The ground-state spin of Cr₉Mn as a 10-site fragment of the kagome lattice

Sites 1…5, 7, 8, 9, 10 are Cr³⁺ (s = 3/2); site 6 is Mn²⁺ (s = 5/2). H = Σ J Sᵢ·Sⱼ over 14 bonds (model values, cm⁻¹):
J = 20 on 1–2, 2–5, 5–7, 7–10
J = 8 on 3–6, 4–6, 6–8, 6–9
J = 6 on 1–3, 2–3, 3–4, 7–8, 8–9, 8–10
Without diagonalizing, which total spin from 0 to 16 has the least energy E(S)? M is the total Sᶻ.

Bounds are rounded outwards (lower ones down, upper ones up) unless marked “about”. Differences and the percentage come from the printed bounds.

Lieb–Mattis fails on the loop 1–2–3–1, with its 3 antiferromagnetic bonds. A best collinear state turns 2, 6, 7 down and frustrates 1–3, 3–4, 8–9, 8–10, for an energy −381 + 2×54 = −273 and |M| = 5. Others tie with it at |M| = 2.

S(A) sums the spins on the sites A, and a ⊗ b → c gives the sizes of two spins and of their sum. In a coupled state Sᵢ acts as gᵢS(A) (projection theorem), with g = 1 at first. Joining A to B adds the energy K times the product S(A)·S(B), where K = Σ J gᵢgⱼ over the bonds between them:
  Align S(3,4,8,9) to 6: g = 1/4, inner bonds 2×6×2.25 = 27.
  Align S(5,10) to 3: g = 1/2.
  S(5,10) with S₇, 3 ⊗ 3/2 → 3/2: product (3.75 − 12 − 3.75)/2 = −6, K = 2×20×(1/2) = 20, energy −120; g scales by (12 − 6)/3.75 = 8/5 and −3/5.
  S₁ with S(5,7,10), 3/2 ⊗ 3/2 → 3: product (12 − 3.75 − 3.75)/2 = 2.25, K = 0, energy 0; g scales by 1/2 and 1/2.
  S(1,5,7,10) with S₂, 3 ⊗ 3/2 → 3/2: product (3.75 − 12 − 3.75)/2 = −6, K = 20×(1/2) + 20×(2/5) = 18, energy −108; g scales by (12 − 6)/3.75 = 8/5 and −3/5.
  S(3,4,8,9) with S₆, 6 ⊗ 5/2 → 7/2: product (15.75 − 42 − 8.75)/2 = −17.5, K = 4×8×(1/4) = 8, energy −140; g scales by (42 − 17.5)/15.75 = 14/9 and −5/9.
  S(1,2,5,7,10) with S(3,4,6,8,9), 3/2 ⊗ 7/2 → 2: product (6 − 3.75 − 15.75)/2 = −6.75, K = 6×(7/18)×(4/5) + 6×(−3/5)×(7/18) + 6×(−12/25)×(7/18) + 6×(7/18)×(16/25) = 0.84, energy −5.67.
So min E ≤ 27 − 120 − 108 − 140 − 5.67 = −346.67, with S = 2. A matrix-product state certifies E(2) ≤ −355.65. Any sector with a lower bound above that is out.

Split H − 24M into solvable pieces, whose minima add up to a lower bound. M′ is a piece's own M:
  14 S₂·S(1,5) − 12M′ is least at 3/2 ⊗ 3 → 3/2: 14×(−6) − 12×(3/2) = −102; likewise S₇·S(5,10)
  6 S₅·S(2,7) is least at 3/2 ⊗ 3 → 3/2: 6×(−6) = −36
  S₆·S(3,8) is least at 5/2 ⊗ 3 → 1/2: −10
  S₆·S(3,4,9) − 3M′ is least at 5/2 ⊗ 9/2 → 2: −13.75 − 3×2 = −19.75; likewise S₆·S(4,8,9)
  3 S(1,2,3)² − 12M′ is least at spin 3/2: 3×3.75 − 12×(3/2) = −6.75; likewise S(7,8,10)²
  3 S(3,4,6)² − 9M′ is least at spin 1/2: 3×0.75 − 9×(1/2) = −2.25; likewise S(6,8,9)²
Bonds in several pieces get their full J: 14 + 6 = 20 on 1–2, 2–5; 6 + 2×1 = 8 on 3–6, 4–6 (and bonds equivalent by symmetry). The pieces' fields total 2×12 = 24 on 1, 2, 5, 7, 10; 12 + 9 + 3 = 24 on 3, 8; 9 + 2×3 = 15 on 4, 9; 2×9 + 2×3 = 24 on 6. The field missing on single spins costs at most 2×9×(3/2) = 27. Subtract the squares' s(s+1) terms, 165. The sum is −2×102 − 36 − 10 − 2×19.75 − 2×6.75 − 2×2.25 − 27 − 165 = −499.5, so at M = S, E(S) ≥ −499.5 + 24S. That reaches −355.65 at S ≈ 5.99, and excludes S ≥ 6.

A moment bound minimizes ⟨H⟩ requiring only ⟨O†O⟩ ≥ 0 for spin polynomials O of a given degree (at degree 3, scalars and vectors on connected sites), and that S² acts as S(S+1) in the moments used. Optimality adds two facts about a sector's lowest state: ⟨[H, Sᵢ·Sⱼ×Sₖ]⟩ = 0, and ⟨[O, [H, O]]⟩ ≥ 0 for O = Σ c Sᵢ·Sⱼ. Certified bounds on E(S) (costs are for S = 2), with a dash where one wasn't run:
S | multiplets | degree 1 (25 moments, <0.1 s) ≥ | degree 2 (560, 0.4 s) ≥ | + optimality (560, 1 s) ≥ | + degree 3 (2123, 7 s) ≥ | trial ≤
0 | 5256 | −433.55 | −353.72 | – | – | –
1 | 14,825 | −441.22 | −357.57 | −357.01 | −355.03 | −352.95
2 | 21,825 | −443.79 | −358.34 | −357.79 | −356.14 | −355.65
3 | 25,326 | −444.84 | −356.96 | −356.42 | −354.56 | −353.90
4 | 25,278 | −445.05 | −353.15 | – | – | –
5 | 22,401 | −443.97 | −345.94 | – | – | –
6 | 17,865 | −439.86 | −313.16 | – | – | –
The spins not listed are already excluded.

Degree 1 removes none; degree 2 removes S = 0, 4 and 5; optimality removes none; degree 3 removes S = 1 and 3. E(2) is enclosed to 0.49 cm⁻¹ (0.14% of 355.65). So the ground state has S = 2. The lowest level of another spin lies between −355.03 + 355.65 = 0.62 and −353.9 + 356.14 = 2.24 cm⁻¹ higher. In H − hM, no higher spin crosses before h = −354.56 + 355.65 = 1.09 cm⁻¹, about 1.2 T at g = 2 (0.9337 cm⁻¹ per tesla).

Uncertified mean ⟨Sᶻᵢ⟩ at M = S = 2 in the last relaxation (trial state in brackets): −0.49 (−0.57) on {1,10}, 0.24 (0.32) on {2,7}, 0.98 (1.02) on {3,8}, 1.22 (1.24) on {4,9}, −0.29 (−0.38) on {5}, −1.62 (−1.65) on {6}. Over all sites they add up to M, apart from rounding.